12 repelling beads joined by 11 springs into a tree

Classical beads a to l move in a plane. Each of the springs ab, bc, bh, bi, bj, bk, bl, cd, de, df, dg has the energy r²/2, and each of the 66 pairs of beads adds −ln r, r being their distance. Springs can cross. Enclose the lowest energy E₀.

Bounds are rounded outwards (lower ones down, upper ones up), the best c down, and energies in other dimensions up. Unless stated otherwise, gaps come from the printed bounds.

For any w > 0, −ln r ≥ m(w) − wr²/2 with m = (1 + ln w)/2, and equality at w = 1/r². Giving each pair a weight w leaves Σ m(w) plus a quadratic form in the positions, with the matrix Ω = L − L(w), where L is the springs' graph Laplacian and L(w) that of the weights. So Ω ⪰ 0 proves E₀ ≥ Σ m(w).

Equal weights. The degrees are 1, 7, 2, 4, 1, 1, 1, 1, 1, 1, 1, 1, and det(λ − L) = λ(λ − 1)⁷(λ⁴ − 15λ³ + 66λ² − 82λ + 12). Its lowest nonzero root, 0.1683, must cover the eigenvalue 12w of L(w), so w = 0.01402 (rounded down) and E₀ ≥ −107.82.

Paths. There are 11, 28, 9, 18 pairs at graph distances D = 1, 2, 3, 4. Try w = c/D². By Cauchy–Schwarz a pair's r² is at most D times the sum of r² along a shortest path, so it loads each spring there by c/D, shared equally among such paths. The loads, divided by c, are
bc: 1 + 7/2 + 9/3 + 18/4 = 12
cd: 1 + 4/2 + 9/3 + 18/4 = 10.5
ab bh bi bj bk bl: 1 + 6/2 + 1/3 + 3/4 = 5.0833
de df dg: 1 + 3/2 + 1/3 + 6/4 = 4.3333
Loads up to 1 keep Ω ⪰ 0, so c ≈ 0.08333. The unrounded c gives m ≈ −0.7425, −1.4356, −1.8411, −2.1287 and E₀ ≥ −103.26. Testing Ω directly allows c = 0.1304, for −88.48.

Free weights. E is convex in the Gram matrix of the beads, so its minimum in 11 dimensions is easy to find, and its unrounded distances give the best w, here rounded down.
pairs | D | r | w | m | r in 2D
ab bh bi bj bk bl | 1 | 2.055 | 0.236 | −0.2220 | 1.58–2.21
bc | 1 | 4.151 | 0.058 | −0.9237 | 4.28
cd | 1 | 3.687 | 0.0735 | −0.8052 | 3.73
de df dg | 1 | 1.812 | 0.304 | −0.0954 | 1.70–2.00
ac ch ci cj ck cl | 2 | 5.265 | 0.036 | −1.1621 | 3.73–6.39
ah ai aj ak al hi hj hk hl ij ik il jk jl kl | 2 | 2.960 | 0.114 | −0.5858 | 1.64–3.95
bd | 2 | 7.837 | 0.0162 | −1.5614 | 8.01
ce cf cg | 2 | 5.113 | 0.0382 | −1.1325 | 4.84–5.73
ef eg fg | 2 | 2.261 | 0.195 | −0.3174 | 1.83–2.90
ad dh di dj dk dl | 3 | 8.803 | 0.0129 | −1.6753 | 7.33–10.10
be bf bg | 3 | 9.187 | 0.0118 | −1.7198 | 9.01–10.01
ae af ag eh ei ej ek el fh fi fj fk fl gh gi gj gk gl | 4 | 10.118 | 0.00976 | −1.8147 | 8.09–12.09
Ω has the diagonal 0.116, 5.474, 1.538, 2.921, 0.197, 0.197, 0.197, 0.116, 0.116, 0.116, 0.116, 0.116, and exact elimination finds only the positive pivots 0.116, 0.435, 0.385, 1.37, 0.002, 0.001, 0.0005, 0.001, 0.001, 0.001, 0.0009. So E₀ ≥ −72.90. Weights of 14 digits (0.01 s) give −72.84, and with the best of 150 descents in 2D,
−72.84 ≤ E₀ ≤ −70.41.

Relative to the spring energy, which the virial theorem fixes at 33, the gap is 113% with equal weights, 100% with paths, 55% with the best c and 7.4% with free weights. The relaxed optimum spans 8 dimensions (numerically), with Σx² = 230, 4.38, 4.38, 4.38, 4.38, 4.38, 2.56, 2.56 along its principal axes. The trial has Σx² = 244, 17.1. Of the gap, from unrounded values, 0.6% is the quadratic form Ω, and the tangents lose 99.4%, led by the rows of ah (58.4%), ac (11.6%) and ae (11.4%). The best energies found in 1D (−63.36) and in 3D (−72.04) obey the same bound.